Casimir bounds for a Heisenberg magnet in a field on a tetrahedron

Site i has spin sᵢ and spin vector Sᵢ (ħ = 1). Enclose the lowest eigenvalue E₀ of
  (a) H = S₁·S₂ + S₁·S₃ + S₁·S₄ + S₂·S₃ + S₂·S₄ + S₃·S₄ − (3/2)Σᵢ Sᵢᶻ, with all spins 1/2
  (b) H = S₁·S₂ + S₁·S₃ + S₁·S₄ + S₂·S₃ + S₂·S₄ + S₃·S₄ − 2Σᵢ Sᵢᶻ, with all spins 3/2

(a) Giving each term its own lowest eigenvalue, E₀ ≥ −15/2. Larger blocks can do better, and the addition of angular momenta solves some of them.

If the spins of two groups of sites add up to p ≥ q, the scalar product of their spin vectors is at least −q(p + 1). Two groups of sites whose spins add up to p and q have, at total spin S, a scalar product of at least [S(S+1) − p(p+1) − q(q+1)]/2. When a block's field μ equals one of its allowed values of S, S(S+1)/2 − μS is least there. Allowing single bonds to take shares of the field, write H as the sum of the left sides in
  S₁·S₂ − (S₁ + S₂)ᶻ ≥ (2 − 2·(3/4))/2 − 1 = −3/4
  (1/2)S₁·S₃ ≥ −(1/2)·(1/2)·(3/2) = −3/8
  (1/2)[S₁·S₃ − (S₁ + S₃)ᶻ] ≥ (1/2)[(2 − 2·(3/4))/2 − 1] = −3/8
  S₁·S₄ ≥ −(1/2)·(3/2) = −3/4
  S₂·S₃ ≥ −3/4
  (1/2)S₂·S₄ ≥ −3/8
  (1/2)[S₂·S₄ − (S₂ + S₄)ᶻ] ≥ −3/8
  S₃·S₄ − (S₃ + S₄)ᶻ ≥ −3/4
The shared terms add up: −1 − 1/2 = −3/2 for S₁ᶻ, S₂ᶻ; 1/2 + 1/2 = 1 for S₁·S₃, S₂·S₄; −1/2 − 1 = −3/2 for S₃ᶻ, S₄ᶻ. So E₀ ≥ −9/2 = −4.5.

Allowing stars (a site with some of its neighbours), write H as the sum of the left sides in
  (1/2)[S₁·S₂ − (S₁ + S₂)ᶻ] ≥ −3/8
  (1/2)[S₁·S₃ − (S₁ + S₃)ᶻ] ≥ −3/8
  (1/2)[S₁·S₄ − (S₁ + S₄)ᶻ] ≥ −3/8
  (1/2)[S₂·S₃ − (S₂ + S₃)ᶻ] ≥ −3/8
  (1/2)[S₂·S₄ − (S₂ + S₄)ᶻ] ≥ −3/8
  (1/2)[S₃·S₄ − (S₃ + S₄)ᶻ] ≥ −3/8
  (1/4)S₁·(S₂ + S₃ + S₄) ≥ −(1/4)·(1/2)·(5/2) = −5/16
  (1/4)S₂·(S₁ + S₃ + S₄) ≥ −5/16
  (1/4)S₃·(S₁ + S₂ + S₄) ≥ −5/16
  (1/4)S₄·(S₁ + S₂ + S₃) ≥ −5/16
Here 1/2 + 1/4 + 1/4 = 1 for S₁·S₂, S₁·S₃, S₁·S₄, S₂·S₃, S₂·S₄, S₃·S₄; −1/2 − 1/2 − 1/2 = −3/2 for S₁ᶻ, S₂ᶻ, S₃ᶻ, S₄ᶻ. So E₀ ≥ −7/2 = −3.5.

Over all pairs of a group with total spin S, Σ Sᵢ·Sⱼ = [S(S+1) − Σ sᵢ(sᵢ+1)]/2. Allowing fully connected groups, write H as the sum of the left sides in
  (1/2)[S₁·S₂ + S₁·S₃ + S₁·S₄ + S₂·S₃ + S₂·S₄ + S₃·S₄ − (S₁ + S₂ + S₃ + S₄)ᶻ] ≥ (1/2)[(2 − 4·(3/4))/2 − 1] = −3/4
  (1/2)[S₁·S₂ + S₁·S₃ + S₁·S₄ + S₂·S₃ + S₂·S₄ + S₃·S₄ − 2(S₁ + S₂ + S₃ + S₄)ᶻ] ≥ (1/2)[(6 − 4·(3/4))/2 − 4] = −5/4
Here 1/2 + 1/2 = 1 for S₁·S₂, S₁·S₃, S₁·S₄, S₂·S₃, S₂·S₄, S₃·S₄; −1/2 − (1/2)·2 = −3/2 for S₁ᶻ, S₂ᶻ, S₃ᶻ, S₄ᶻ. So E₀ ≥ −2.

For an upper bound, take the state with
  the singlet S₃·S₄ = −3/4
  S₁ᶻ = S₂ᶻ = 1/2
A bond between separate factors of the state gives ⟨Sᵢᶻ⟩⟨Sⱼᶻ⟩. This gives ⟨H⟩ = (1/2)·(1/2) − 3/4 − 3/2 = −2. The bounds meet, so E₀ = −2.

(b) Term by term, E₀ ≥ −69/2.

Allowing single bonds to take shares of the field, write H as the sum of the left sides in
  S₁·S₂ − (S₁ + S₂)ᶻ ≥ (2 − 2·(15/4))/2 − 1 = −15/4
  S₁·S₃ ≥ −(3/2)·(5/2) = −15/4
  S₁·S₄ − (S₁ + S₄)ᶻ ≥ −15/4
  S₂·S₃ − (S₂ + S₃)ᶻ ≥ −15/4
  S₂·S₄ ≥ −15/4
  S₃·S₄ − (S₃ + S₄)ᶻ ≥ −15/4
Here −1 − 1 = −2 for S₁ᶻ, S₂ᶻ, S₄ᶻ, S₃ᶻ. So E₀ ≥ −45/2 = −22.5.

Allowing stars, write H as the sum of the left sides in
  (1/3)[S₁·S₂ − 2(S₁ + S₂)ᶻ] ≥ (1/3)[(6 − 2·(15/4))/2 − 4] = −19/12
  (1/3)[S₁·S₃ − 2(S₁ + S₃)ᶻ] ≥ −19/12
  (1/3)[S₁·S₄ − 2(S₁ + S₄)ᶻ] ≥ −19/12
  (1/3)[S₂·S₃ − 2(S₂ + S₃)ᶻ] ≥ −19/12
  (1/3)[S₂·S₄ − 2(S₂ + S₄)ᶻ] ≥ −19/12
  (1/3)[S₃·S₄ − 2(S₃ + S₄)ᶻ] ≥ −19/12
  (1/3)S₁·(S₂ + S₃ + S₄) ≥ −(1/3)·(3/2)·(11/2) = −11/4
  (1/3)S₂·(S₁ + S₃ + S₄) ≥ −11/4
  (1/3)S₃·(S₁ + S₂ + S₄) ≥ −11/4
  (1/3)S₄·(S₁ + S₂ + S₃) ≥ −11/4
Here 1/3 + 1/3 + 1/3 = 1 for S₁·S₂, S₁·S₃, S₁·S₄, S₂·S₃, S₂·S₄, S₃·S₄; −(1/3)·2 − (1/3)·2 − (1/3)·2 = −2 for S₁ᶻ, S₂ᶻ, S₃ᶻ, S₄ᶻ. So E₀ ≥ −41/2 = −20.5.

Allowing fully connected groups, write H as the sum of the left sides in
  S₁·S₂ + S₁·S₃ + S₁·S₄ + S₂·S₃ + S₂·S₄ + S₃·S₄ − 2(S₁ + S₂ + S₃ + S₄)ᶻ ≥ (6 − 4·(15/4))/2 − 4 = −17/2
Here −1·2 = −2 for S₁ᶻ, S₂ᶻ, S₃ᶻ, S₄ᶻ. So E₀ ≥ −17/2 = −8.5.

For an upper bound, take the state with
  S₃ and S₄ coupled to spin 1 up, with scalar product −11/4 and ⟨S₃ᶻ⟩ = ⟨S₄ᶻ⟩ = 1/2
  the singlet S₁·S₂ = −15/4
The moments follow from a rule: if spins p and q are coupled to total spin S with Sᶻ = S, the first has the mean z component [S(S+1) + p(p+1) − q(q+1)]/(2S + 2). This gives ⟨H⟩ = −15/4 − 11/4 − 2 = −17/2 = −8.5. The bounds meet, so E₀ = −17/2 = −8.5.